Replacing an exponential by a rational function for an exponential well in three dimensions

(a) A particle in three dimensions has H = −∇² + V with V = −2/r − 150e^(−r) (ħ²/2m = 1). E₀ is its lowest energy. Enclose E₀ using only rational arithmetic for the lower bound.
(b) As in (a), with V = −4/r − 150e^(−r).

Bounds are rounded outwards (lower ones down, upper ones up). Gaps and percentages come from the rounded numbers as printed.

(a) The ground state has no node, so work among radial states. Here ∇²ψ = ψ″ + 2ψ′/r, with weight r².

For real W(r), integrating ‖ψ′ + Wψ‖² by parts gives H = A†A + U, with A = d/dr + W and U = V + div W − W², where div W = W′ + 2W/r (it is enough to treat ψ that vanish near r = 0). As A†A ≥ 0, E₀ ≥ inf U, and a number lies under U if the difference can be written with no negative term. Cutting the series of e^r makes the well deeper, so V may be replaced by a rational function under it.

With V ≥ −2/r − 150/(1 + r) and W = 2(5r + 1)/(r + 1),
  div W − W² = −4(25r³ + 5r² − 7r − 1)/(r(r + 1)²)
  r(r + 1)²(U + 429/4) = 29r³/4 + 85r²/2 − 75r/4 + 2 = (r − 1/5)²(29r/4 + 106/5) + (121/5)(r − 12/55)² ≥ 0
so E₀ ≥ −429/4 = −107.25.

With V ≥ −2/r − 150/(1 + r + r²/2) and W = 7(27r + 2)/(6(r² + 2r + 2)),
  div W − W² = −7(4941r³ + 108r² − 968r − 48)/(36r(r² + 2r + 2)²)
  r(r² + 2r + 2)²(U + 504/5) = 504r⁵/5 + 2006r⁴/5 − 9247r³/20 + 847r²/5 − 1106r/45 + 4/3 = (r − 3/8)²[(274576/675)(r − 20/131)² + 504r³/5 + 412976r²/6075] + 496r⁴/243 + 2431r³/648 ≥ 0
so E₀ ≥ −504/5 = −100.8.

Upper bound. With the true V, ψ = e^(−ar) has ⟨H⟩ = a² − 2a − 150(2a/(2a + 1))³, least near a = 4.56. For a = 9/2, E₀ ≤ 81/4 − 9 − 150(9/10)³ = −981/10 = −98.1.

So −100.80 ≤ E₀ ≤ −98.10, a gap of 13% of the kinetic energy (20.3). Numerically (uncertified) E₀ ≈ −99.923. On the same scale the lower bounds −107.25 and −100.80 miss it by 36% and 4.3%, and the upper by 9.0%.

(b) With V ≥ −4/r − 150/(1 + r) and W = (10r + 3)/(r + 1),
  div W − W² = −2(50r³ + 20r² − 12r − 3)/(r(r + 1)²)
  r(r + 1)²(U + 116) = 16r³ + 38r² − 18r + 2 = (r − 1/4)²(16r + 14) + 32(r − 3/16)² ≥ 0
so E₀ ≥ −116.

With V ≥ −4/r − 150/(1 + r + r²/2) and W = 11(23r + 3)/(8(r² + 2r + 2)),
  div W − W² = −11(5635r³ + 782r² − 1053r − 96)/(64r(r² + 2r + 2)²)
  r(r² + 2r + 2)²(U + 2748/25) = 2748r⁵/25 + 10892r⁴/25 − 648249r³/1600 + 90363r²/800 − 18137r/1600 + 1/2 = (r − 1/3)²[(2748/25)r(r − 1/8)² + (13411/25)(r − 1/12)² + 15403r/1600 + 763/1200] + 53r/216 + 5/324 ≥ 0
so E₀ ≥ −2748/25 = −109.92.

Upper bound. With the true V, ψ = e^(−ar) has ⟨H⟩ = a² − 4a − 150(2a/(2a + 1))³, least near a = 5.04. For a = 5, E₀ ≤ 25 − 20 − 150(10/11)³ < −107.69.

So −109.92 ≤ E₀ ≤ −107.69, a gap of 9.0% of the kinetic energy (24.7). Numerically (uncertified) E₀ ≈ −109.146. On the same scale the lower bounds −116.00 and −109.92 miss it by 28% and 3.1%, and the upper by 5.9%.